Weighted clusters for a compass–Heisenberg-type model on the rhombus-decorated square lattice, K = (−1, −1), J = −0.1

Spins 1/2 with Pauli matrices σ = (X, Y, Z) sit on the infinite square lattice with every bond replaced by two paths of two bonds. Its 2D cell has five sites (A, B1, B2, C1, C2), and B1(0,1) is B1 shifted by (0,1) cells. Each cell's eight bonds form two symmetry classes:
class 1, K₁ = −1: x-bonds A–B1, A–B2; y-bonds A–B1(0,1), A–B2(0,1) (making one-dimensional strands)
class 2, K₂ = −1: x-bonds A–C1, A–C2; y-bonds A–C1(−1,0), A–C2(1,0) (making one-dimensional strands)
H = Σ K σᵞᵢσᵞⱼ + J Σ σᵢ·σⱼ counts each bond once, with J = −0.1. Here γ is the bond's own axis. Bound the ground-state energy per site, e.

Bounds are rounded outwards (lower ones down, upper ones up). Unless stated otherwise, gaps and percentages come from the printed numbers.

Let k₁, k₂ be the means of ⟨σᵞσᵞ⟩ over each class and c₁, c₂ those of ⟨σ·σ⟩ over each class. Then e = −0.8 k₁ − 0.8 k₂ − 0.08 c₁ − 0.08 c₂. A symmetry that permutes the bonds' axes permutes X, Y and Z with them, by a rotation that includes time reversal if the permutation is odd. One bond is diagonal in Bell states, with levels 1.3, 0.9, −1.1, −1.1. Term by term, e ≥ −(8/5) × 1.1 = −1.7600.

Any state bounds e from above. These repeat a unit along the given cell vectors, perhaps with commuting or disjoint gates on top, so that interval arithmetic can evaluate them on the infinite lattice.
optimized unit | repeated by | e ≤
five unentangled spins | (1,0) (0,1) | −0.96 + 10⁻⁶
five spins with 8 commuting gates exp(−iθSᶻSᶻ), one a bond, in local axes | (1,0) (0,1) | −1.0313
one 15-site cluster | (1,0) (0,3) | −1.0112
one 15-site cluster joined by three 4-site gates | (1,0) (0,3) | −1.0416

For Anderson's cluster bound, spread one cell's total couplings, −4 for k₁, −4 for k₂, −0.4 for c₁ and −0.4 for c₂, over the matching terms in a cluster, to make an operator W. Averaged over its symmetry copies, ⟨W⟩ = 5e in the ground state, so e ≥ λ/5 for its lowest eigenvalue λ. The weights can be tuned, and other terms added with weights that cancel over equivalent places, since neither changes that average. These are six of 47 clusters tried with tuned weights, each the best trade-off of bound and simplicity in its size range, except V, picked as a weaker contrast:
I, a class-1 bond with three of its eight neighbours: A, B1, B2, A(0,−1), C1(−1,0)
II, a class-2 square with three of its twelve neighbours: A, C1, A(1,0), C2(1,0), B1, B1(0,1), B1(1,0)
III, a class-1 bond with six of its eight neighbours and one further site: A, B1, B2, A(0,−1), C1(−1,0), C1, B1(0,1), C2, A(−1,0)
IV, a class-2 bond with seven of its eight neighbours and two further sites: A, C1, C2(1,0), A(1,0), B1, B1(0,1), C1(−1,0), B2, B2(0,1), A(0,−1), A(0,1)
V, A with its eight neighbours and two further sites: A, B1, B2, B1(0,1), B2(0,1), A(0,1), A(0,−1), C1, C2, C1(−1,0), C2(1,0)
VI, A with its eight neighbours and four further sites: A, B1, B2, B1(0,1), B2(0,1), A(0,1), A(0,−1), C1, C2, C1(−1,0), C2(1,0), A(1,0), A(−1,0)

The table has certified lower bounds on e, with the number of free weights in brackets. The gap is from a row's best bound to the best trial state's energy, relative to that energy's magnitude, 1.0416.
cluster | sites | bonds by class | equal weights | tuned weights | added pair terms | added four-site terms | gap | seconds
I | 5 | 4+1 | −1.3975 | −1.2357 (6) | −1.2287 (14) | −1.2285 (26) | 18% | 0.1
II | 7 | 3+4 | −1.2287 | −1.1727 (10) | −1.1556 (34) | not run | 11% | 0.4
III | 9 | 5+5 | −1.1728 | −1.1321 (16) | −1.1002 (61) | not run | 5.6% | 6
IV | 11 | 8+5 | −1.1944 | −1.1131 (22) | −1.0823 (119)* | not run | 3.9% | 46
V | 11 | 8+4 | −1.1976 | −1.1651 (2) | −1.1299 (6) | not run | 8.5% | 1
VI | 13 | 8+8 | −1.1469 | −1.0971 (4) | −1.0713 (11) | not run | 2.9% | 28
A * marks a search that stopped early. On VI, tuned weights close 47% of the gap from −1.1469 and added pair terms 25%. The 9 sites of III beat the 11 of V by 0.0297.

Number the sites of VI from 1 to 13. Each row's terms share its weight evenly.
for | terms | equal weight | mean in a ground state of that W | tuned weight
k₁ | 1–2, 1–3, 1–4, 1–5 | −2 | 0.448 | −2.9
k₁ | 2–7, 3–7, 4–6, 5–6 | −2 | 0.845 | −1.1
k₂ | 1–8, 1–9, 1–10, 1–11 | −2 | 0.551 | −2.6
k₂ | 8–12, 9–13, 10–13, 11–12 | −2 | 0.664 | −1.4
c₁ | 1–2, 1–3, 1–4, 1–5 | −0.2 | 0.815 | −0.2
c₁ | 2–7, 3–7, 4–6, 5–6 | −0.2 | 0.936 | −0.2
c₂ | 1–8, 1–9, 1–10, 1–11 | −0.2 | 0.890 | −0.6
c₂ | 8–12, 9–13, 10–13, 11–12 | −0.2 | 0.942 | 0.2
Equal weights let k₁ be 0.448 on 1–2 but 0.845 on the equivalent 2–7. Tuning gives these two terms the weights −0.73 and −0.28, and both means become 0.599 in a mixture of the tuned W's lowest states. With these rounded weights, interval Cholesky factorization proves W ≥ −5.4859, so e ≥ −1.0972. The table's −1.0971 comes from a separate certificate, with the weights tuned to seven decimals.

That optimum still tells apart operators that the lattice makes equivalent. Added terms equalize the sets (a), (b) and (c) in turn, each the best of up to four tried, using three of the seven further free weights.
set | added terms | mean just before its turn | weight
(a) | X₂X₃, Y₄Y₅ | 0.659 | 0.63
(a) | X₄X₅, Y₂Y₃ | 0.459 | −0.63
(b) | Z₁Z₈, Z₁Z₉, Z₁Z₁₀, Z₁Z₁₁ | −0.080 | 0.21
(b) | Z₈Z₁₂, Z₁₁Z₁₂, Z₉Z₁₃, Z₁₀Z₁₃ | −0.316 | −0.21
(c) | X₁X₆, Y₁Y₇ | 0.476 | 0.13
(c) | X₁X₇, Y₁Y₆ | 0.412 | −0.13
The eight earlier weights are now −3.65, −0.35, −2.63, −1.37, −0.49, 0.09, −0.44, 0.04. With this rounding, W ≥ −5.3582, so e ≥ −1.0717, a gain of 0.0255. With unrounded weights, the three steps bring 75%, 22% and 3% of the gain. The table's −1.0713 comes from a separate certificate, with all eleven free weights tuned to seven decimals.

The best lower bound is the table's entry for VI with added pair terms, whose certificate isn't printed. So −1.0713 ≤ e ≤ −1.0416, which is 0.0816 to 0.1113 below the unentangled state's −0.96. Diagonalizing 10 sites with periods (1,1) (1,−1) gives an uncertified −1.0662.
uncertified mean | optimum of cluster VI | best trial state | difference × coefficient in e
k₁ | 0.5739 | 0.5580 | 0.0127
k₂ | 0.5799 | 0.5571 | 0.0182
c₁ | 0.9433 | 0.9371 | 0.0005
c₂ | 0.9091 | 0.9323 | −0.0019
The last column adds up to 0.0295, which differs from cluster VI's gap of 0.0297 owing to rounding.

Retuning cluster IV, without added terms, at other values of J gives these bounds, beside its uncertified means:
J | e ≥ | k₁ | k₂ | c₁ | c₂
−0.7 | −2.0344 | 0.58 | 0.59 | 0.98 | 0.98
−0.5 | −1.7219 | 0.58 | 0.60 | 0.97 | 0.97
−0.3 | −1.4131 | 0.59 | 0.60 | 0.95 | 0.96
0.1 | −0.9198 | 0.60 | 0.61 | 0.28 | 0.29
0.3 | −0.8452 | 0.58 | 0.59 | 0.18 | 0.19
0.7 | −1.1552 | −0.09 | −0.11 | −1.15 | −1.20
Used as a trial state at another J, the original ground state has energy e + (0.8 c₁ + 0.8 c₂)(J + 0.1), which can't be below that row's bound. Since e ≤ −1.0416, J = 0.1 gives 0.8 c₁ + 0.8 c₂ ≥ (−0.9198 + 1.0416)/0.2 ≥ 0.609.